Gap between bands 1 and 2 in the continuum model of graphene twisted by 0.9°, with a 20 meV bias

Write wave vectors in the basis of two unit moiré reciprocal vectors, the second 60° anticlockwise of the first, so that G has integer entries and K = (1/3, 1/3). In one valley and in meV, layer 1 has 270 σ·p + 10 with p = k + G + K, and layer 2 has 270 σ·p − 10 with p = k + G − K. Tunnelling from 2 to 1 is T = Σ (100 σ·n) exp(iq·r), over q = (−1/3, −1/3), (2/3, −1/3), (−1/3, 2/3), where n is q's direction turned anticlockwise by 90°. Number the bands in order as …, −1, 1, …, continuing from the bare cones. Bound Δ = min E₂(k) − max E₁(k).

Bounds, including those on ‖W‖ and |k| below, are rounded outwards (lower ones down, upper ones up). Percentages and bounds on Δ come from the printed numbers.

T has two off-diagonal entries, each 100 times a sum of three phases. So W, which is all of H but the kinetic term, has ‖W‖ ≤ 3×100 + 10 = 310.

H has no lowest level, so a truncated matrix A gives no bound by itself. In the window |E| < 150, and for |k| ≤ 0.578, an omitted wave keeps a margin d = 270(|G ± K| − 0.578) − 310 − 150. If every d is positive, the omitted block of H − E has an inverse between ±1/d, even while W is being switched on. So by the Schur complement, with N states kept, bands 1 and 2 lie between levels N/2 + 1 and N/2 + 2 of A − R and the same levels of A + R, where R = Σ W|p⟩⟨p|W/d over the omitted states. A bound counts only if it falls inside the window. Where a coarse search puts the edges:

states | least d | E₁ at Γ, in A | certified | E₂ at Γ, in A | certified
24 | 270(√(7/3) − 0.578) − 460 ≈ −204 | 11.03 | no bound | 80.93 | no bound
48 | 270(√(13/3) − 0.578) − 460 ≈ −54 | 11.17 | no bound | 80.42 | no bound
108 | 270(√(25/3) − 0.578) − 460 ≈ 163 | 11.015 | [11.014, 11.016] | 80.532 | [80.530, 80.533]

In A, E₁ is too high with 24 or 48 states, and E₂ is too low with 48 states and too high with 24 states. Threefold rotations leave 1/3 of the zone, a polygon with corners Γ = (0, 0), M′ = (1/2, −1/2), M = (0, 1/2), K′ = (2/3, −1/3) and K = (1/3, 1/3).

k | bare cones | E₁ | E₂
Γ | 156, 156 | [11.0, 11.1] | [80.5, 80.6]
M′ | 78, 78 | [4.3, 4.5] | [109.0, 109.2]
K | 0, 156 | [0.0, 0.1] | [122.4, 122.6]
K′ | 0, 156 | [−0.1, 0.0] | [114.6, 114.7]

A is affine in k. On a triangle, the top Ritz value of A + R in the centre's states up to band 1 is convex, and so greatest at a corner. Six triangles give E₁ ≤ 29.0:

corners | top Ritz value there
Γ, M, (1/6, 1/6) | 28.6, 17.7, 9.0
Γ, (1/3, −1/6), K | 28.6, 16.5, 25.9
Γ, M′, (1/3, −1/6) | 29.0, 17.2, 8.8
(1/6, 1/6), M, K | 11.7, 10.5, 5.6
(1/3, −1/6), M′, K′ | 11.6, 10.4, 5.5
(1/3, −1/6), K′, K | 13.5, 13.4, 25.7

For E₂, add to A − R a large multiple of the projector on the centre's states up to band 1. By its rank, the least eigenvalue is still at most the level that bounds E₂. That is concave, and so least at a corner. Six triangles give E₂ ≥ 61.2:

corners | least eigenvalue there
Γ, M, (1/6, 1/6) | 61.2, 99.0, 94.6
Γ, (1/3, −1/6), K | 61.2, 85.0, 101.8
Γ, M′, (1/3, −1/6) | 61.3, 99.3, 93.4
(1/6, 1/6), M, K | 92.4, 103.4, 119.2
(1/3, −1/6), M′, K′ | 91.8, 103.6, 111.2
(1/3, −1/6), K′, K | 88.8, 104.7, 98.9

Conversely, E₁ ≥ 11.014 at Γ and E₂ ≤ 80.425 at about (0.010, 0.010), found by the bisection below, so Δ ≤ 69.411. The slack is the distance to that, as a share of its size. Now bisect the worst cell repeatedly, each half keeping its parent's bound if that is better.

triangles | max E₁ ≤ | min E₂ ≥ | Δ ≥ | slack | time
6 + 6 | 29.0 | 61.2 | 32.2 | 54% | 0.3 s
24 + 24 | 13.7 | 79.7 | 66.0 | 4.9% | 1.1 s
100 + 100 | 11.018 | 80.415 | 69.397 | 0.020% | 4.7 s

So 69.397 ≤ Δ ≤ 69.411 meV. Discarding the cells whose bounds rule them out puts the maximum within 0.019 of Γ and the minimum within 0.038 of (0.01, 0.01), up to symmetry.